Testing seven moments of three qubits

X, Y, Z are Pauli matrices. Does any state have these means?
  (a) ⟨X₁X₂⟩ = −0.2, ⟨X₁Z₂⟩ = 0.9, ⟨X₁Z₃⟩ = 0.3, ⟨X₂Z₃⟩ = 0.5, ⟨Y₂Y₃⟩ = 0.4, ⟨Z₂X₃⟩ = 0.8, ⟨Z₂Z₃⟩ = 0.1
  (b) ⟨X₁X₂⟩ = 0.1, ⟨X₁Z₂⟩ = 0.3, ⟨X₁Z₃⟩ = −0.5, ⟨X₂Z₃⟩ = −0.5, ⟨Y₂Y₃⟩ = −0.3, ⟨Z₂X₃⟩ = 0.2, ⟨Z₂Z₃⟩ = 0.6
  (c) ⟨X₁X₂⟩ = 0.1, ⟨X₁Z₂⟩ = 0.7, ⟨X₁Z₃⟩ = 0.7, ⟨X₂Z₃⟩ = −0.1, ⟨Y₂Y₃⟩ = −0.4, ⟨Z₂X₃⟩ = 0.5, ⟨Z₂Z₃⟩ = 0.8
  (d) ⟨X₁X₂⟩ = −0.5, ⟨X₁Z₂⟩ = 0, ⟨X₁Z₃⟩ = 0.8, ⟨X₂Z₃⟩ = −0.9, ⟨Y₂Y₃⟩ = 0.2, ⟨Z₂X₃⟩ = 0.1, ⟨Z₂Z₃⟩ = 0

(a) For A = x₁ + x₂·Z₂X₃ + x₃·X₁Z₃ + x₄·X₂Z₃ + x₅·Z₂Z₃ with real x, every state has ⟨A†A⟩ = xᵀMx ≥ 0. Here Mᵢⱼ is the real part of ⟨Oᵢ†Oⱼ⟩, for the operators O in A:
  M₁₁ = 1; M₁₂ = ⟨Z₂X₃⟩; M₁₃ = ⟨X₁Z₃⟩; M₁₄ = ⟨X₂Z₃⟩; M₁₅ = ⟨Z₂Z₃⟩
  M₂₂ = 1; M₂₃ = 0; M₂₄ = ⟨Y₂Y₃⟩; M₂₅ = 0
  M₃₃ = 1; M₃₄ = ⟨X₁X₂⟩; M₃₅ = ⟨X₁Z₂⟩
  M₄₄ = 1; M₄₅ = 0
  M₅₅ = 1
With the given numbers, M = [[1, 0.8, 0.3, 0.5, 0.1], [0.8, 1, 0, 0.4, 0], [0.3, 0, 1, −0.2, 0.9], [0.5, 0.4, −0.2, 1, 0], [0.1, 0, 0.9, 0, 1]]. No principal 2 × 2 minor is negative. Completing squares,
  10xᵀMx = (2/5)(4x₁ + 5x₂ + 2x₄)² + (1/10)(x₁ + 9x₃ + 10x₅)² + (1/190)(21x₁ + 19x₃ − 20x₄)² + (1/10640)(112x₁ + 381x₄)² − (823/112)x₄².

The squared forms are independent, so a negative coefficient makes xᵀMx negative for some x, and no state has these means. For example, A = 2 − Z₂X₃ − 3X₁Z₃ − X₂Z₃ + 2Z₂Z₃ demands 19 − 4⟨Z₂X₃⟩ − 12⟨X₁Z₃⟩ − 4⟨X₂Z₃⟩ + 8⟨Z₂Z₃⟩ + 2⟨Y₂Y₃⟩ + 6⟨X₁X₂⟩ − 12⟨X₁Z₂⟩ ≥ 0, but 19 − 4·0.8 − 12·0.3 − 4·0.5 + 8·0.1 + 2·0.4 + 6·(−0.2) − 12·0.9 = −0.2.

(b) With the given numbers, M = [[1, 0.2, −0.5, −0.5, 0.6], [0.2, 1, 0, −0.3, 0], [−0.5, 0, 1, 0.1, 0.3], [−0.5, −0.3, 0.1, 1, 0], [0.6, 0, 0.3, 0, 1]]. Completing squares,
  10xᵀMx = (1/10)(2x₁ + 10x₂ − 3x₄)² + (1/10)(6x₁ + 3x₃ + 10x₅)² + (2/75)(15x₁ − 17x₃ − 11x₄)² + (1/31350)(209x₃ − 598x₄)² − (2313/418)x₄².

No state has these means: A = 3 + 2X₁Z₃ + X₂Z₃ − 2Z₂Z₃ demands 18 + 12⟨X₁Z₃⟩ + 6⟨X₂Z₃⟩ − 12⟨Z₂Z₃⟩ + 4⟨X₁X₂⟩ − 8⟨X₁Z₂⟩ ≥ 0, but 18 + 12·(−0.5) + 6·(−0.5) − 12·0.6 + 4·0.1 − 8·0.3 = −0.2.

(c) With the given numbers, M = [[1, 0.5, 0.7, −0.1, 0.8], [0.5, 1, 0, −0.4, 0], [0.7, 0, 1, 0.1, 0.7], [−0.1, −0.4, 0.1, 1, 0], [0.8, 0, 0.7, 0, 1]]. Completing squares,
  10xᵀMx = (1/10)(5x₁ + 10x₂ − 4x₄)² + (1/10)(8x₁ + 7x₃ + 10x₅)² + (1/110)(11x₁ + 14x₃ + 10x₄)² + (1/1606)(73x₃ − 6x₄)² + (2726/365)x₄².

No square has a negative coefficient, which proves nothing by itself. But the means are those of 3|↑↑↑⟩ + |↑↑↓⟩ + 2|↑↓↓⟩ + |↓↑↑⟩ + |↓↓↑⟩ − 2|↓↓↓⟩ (with Z = 1 on ↑), of squared norm 20.

(d) With the given numbers, M = [[1, 0.1, 0.8, −0.9, 0], [0.1, 1, 0, 0.2, 0], [0.8, 0, 1, −0.5, 0], [−0.9, 0.2, −0.5, 1, 0], [0, 0, 0, 0, 1]]. Completing squares,
  10xᵀMx = 10x₅² + (1/10)(x₁ + 10x₂ + 2x₄)² + (1/10)(8x₁ + 10x₃ − 5x₄)² + (1/350)(35x₁ − 52x₄)² − (219/350)x₄².

No state has these means: A = 4 − Z₂X₃ − 2X₁Z₃ + 3X₂Z₃ demands 30 − 8⟨Z₂X₃⟩ − 16⟨X₁Z₃⟩ + 24⟨X₂Z₃⟩ − 6⟨Y₂Y₃⟩ − 12⟨X₁X₂⟩ ≥ 0, but 30 − 8·0.1 − 16·0.8 + 24·(−0.9) − 6·0.2 − 12·(−0.5) = −0.4.